Casimir bounds for Ni₁₃ as a ring of 13

All 13 sites are Ni²⁺ (s = 1). H = Σ J Sᵢ·Sⱼ over 13 bonds (model values, cm⁻¹):
J = 10 on 1–2, 1–13, 2–3, 3–4, 4–5, 5–6, 6–7, 7–8, 8–9, 9–10, 10–11, 11–12, 12–13
Bound E₀, the lowest of its 1,594,323 energies, by splitting H into solvable pieces.

Bounds are rounded outwards (lower ones down, upper ones up). Gaps, the slack and its shares come from the printed numbers.

If H is a sum of pieces, E₀ is at least the sum of their lowest eigenvalues. S(A) sums the spins on the sites A, so S(A)² = Σ s(s+1) + 2Σ Sᵢ·Sⱼ. Two such spins of sizes a and b, coupled to c (written a ⊗ b → c), have S(A)·S(B) = [c(c+1) − a(a+1) − b(b+1)]/2. Images are under the 26 symmetries generated by (2 13)(3 12)(4 11)(5 10)(6 9)(7 8) and (1 2 3 4 5 6 7 8 9 10 11 12 13).

Minimizing each bond, E₀ ≥ −13×10×1×(1 + 1) = −260. That would need S₁·S(2,13) = −2×2 = −4, below its minimum −3.

A star is a site with some of its neighbours. A linear program shares the couplings among stars:
  5 S₁·S(2,13) ≥ −5×1×(2 + 1) = −15 [13 images]
Pairs in several pieces get their full J: 2×5 = 10 on 1–2 (and pairs equivalent by symmetry). So E₀ ≥ −13×15 = −195.

Any state's mean energy bounds E₀ from above. A collinear state with 2, 4, 6, 8, 10, 12 down frustrates 1–13 and gives −12×10 + 10 = −110. In a coupled state Sᵢ acts as gᵢS(A) (projection theorem), with g = 1 at first. Joining A to B adds the energy K times the product S(A)·S(B), where K = Σ J gᵢgⱼ over the bonds between them:
  Align S(1,3) to 2: g = 1/2.
  Align S(11,13) to 2: g = 1/2.
  S(1,3) with S₂, 2 ⊗ 1 → 1: product (2 − 6 − 2)/2 = −3, K = 2×10×(1/2) = 10, energy −30; g scales by (6 − 3)/2 = 3/2 and −1/2.
  S(11,13) with S₁₂, 2 ⊗ 1 → 1: product (2 − 6 − 2)/2 = −3, K = 2×10×(1/2) = 10, energy −30; g scales by (6 − 3)/2 = 3/2 and −1/2.
  S₉ with S(11,12,13), 1 ⊗ 1 → 2: product (6 − 2 − 2)/2 = 1, K = 0, energy 0; g scales by 1/2 and 1/2.
  S(1,2,3) with S₅, 1 ⊗ 1 → 2: product (6 − 2 − 2)/2 = 1, K = 0, energy 0; g scales by 1/2 and 1/2.
  S(1,2,3,5) with S₄, 2 ⊗ 1 → 1: product (2 − 6 − 2)/2 = −3, K = 10×(3/8) + 10×(1/2) = 8.75, energy −26.25; g scales by (6 − 3)/2 = 3/2 and −1/2.
  S(9,11,12,13) with S₁₀, 2 ⊗ 1 → 1: product (2 − 6 − 2)/2 = −3, K = 10×(1/2) + 10×(3/8) = 8.75, energy −26.25; g scales by (6 − 3)/2 = 3/2 and −1/2.
  S₇ with S(9…13), 1 ⊗ 1 → 2: product (6 − 2 − 2)/2 = 1, K = 0, energy 0; g scales by 1/2 and 1/2.
  S(7,9…13) with S₈, 2 ⊗ 1 → 1: product (2 − 6 − 2)/2 = −3, K = 10×(1/2) + 10×(3/8) = 8.75, energy −26.25; g scales by (6 − 3)/2 = 3/2 and −1/2.
  S(1…5) with S(7…13), 1 ⊗ 1 → 2: product (6 − 2 − 2)/2 = 1, K = 10×(27/64)×(9/16) = 1215/512, energy 1215/512; g scales by 1/2 and 1/2.
  S(1…5,7…13) with S₆, 2 ⊗ 1 → 1: product (2 − 6 − 2)/2 = −3, K = 2×10×(3/8) = 7.5, energy −22.5.
So E₀ ≤ −2×30 − 3×26.25 + 1215/512 − 22.5 < −158.87, with S = 1.

method | certified E₀ | relative gap to −181.69
13 bonds | ≥ −260.00 | 43%
+ 13 stars | ≥ −195.00 | 7.3%
+ mixtures of S(A)², S(B)², S(A)·S(B) on pairs, ≤ 6 connected sites, stars or bicliques (<0.1 s) | ≥ −195.00 | 7.3%
SDP, ⟨O†O⟩ ≥ 0 for O linear in the spins (6 moments, <0.1 s) | ≥ −252.45 | 39%
SDP, O quadratic (153 moments, 0.2 s) | ≥ −183.68 | 1.1%
collinear | ≤ −110.00 | 39%
coupled | ≤ −158.87 | 13%
matrix-product state (80 multiplets kept, S = 0, 0.9 s) | ≤ −181.69 | 0

Uncertified ⟨Sᵢ·Sⱼ⟩, averaged over images, in the matrix-product state (coupled state in brackets): −1.398 (−1.222) on 1–2. The last split's slack, −181.69 + 195 = 13.31, divides among its pieces by how far their means in that state (from unrounded correlations) exceed their minima:
piece | mean | minimum | share with images
5 S₁·S(2,13) | −13.977 | −15 | 100%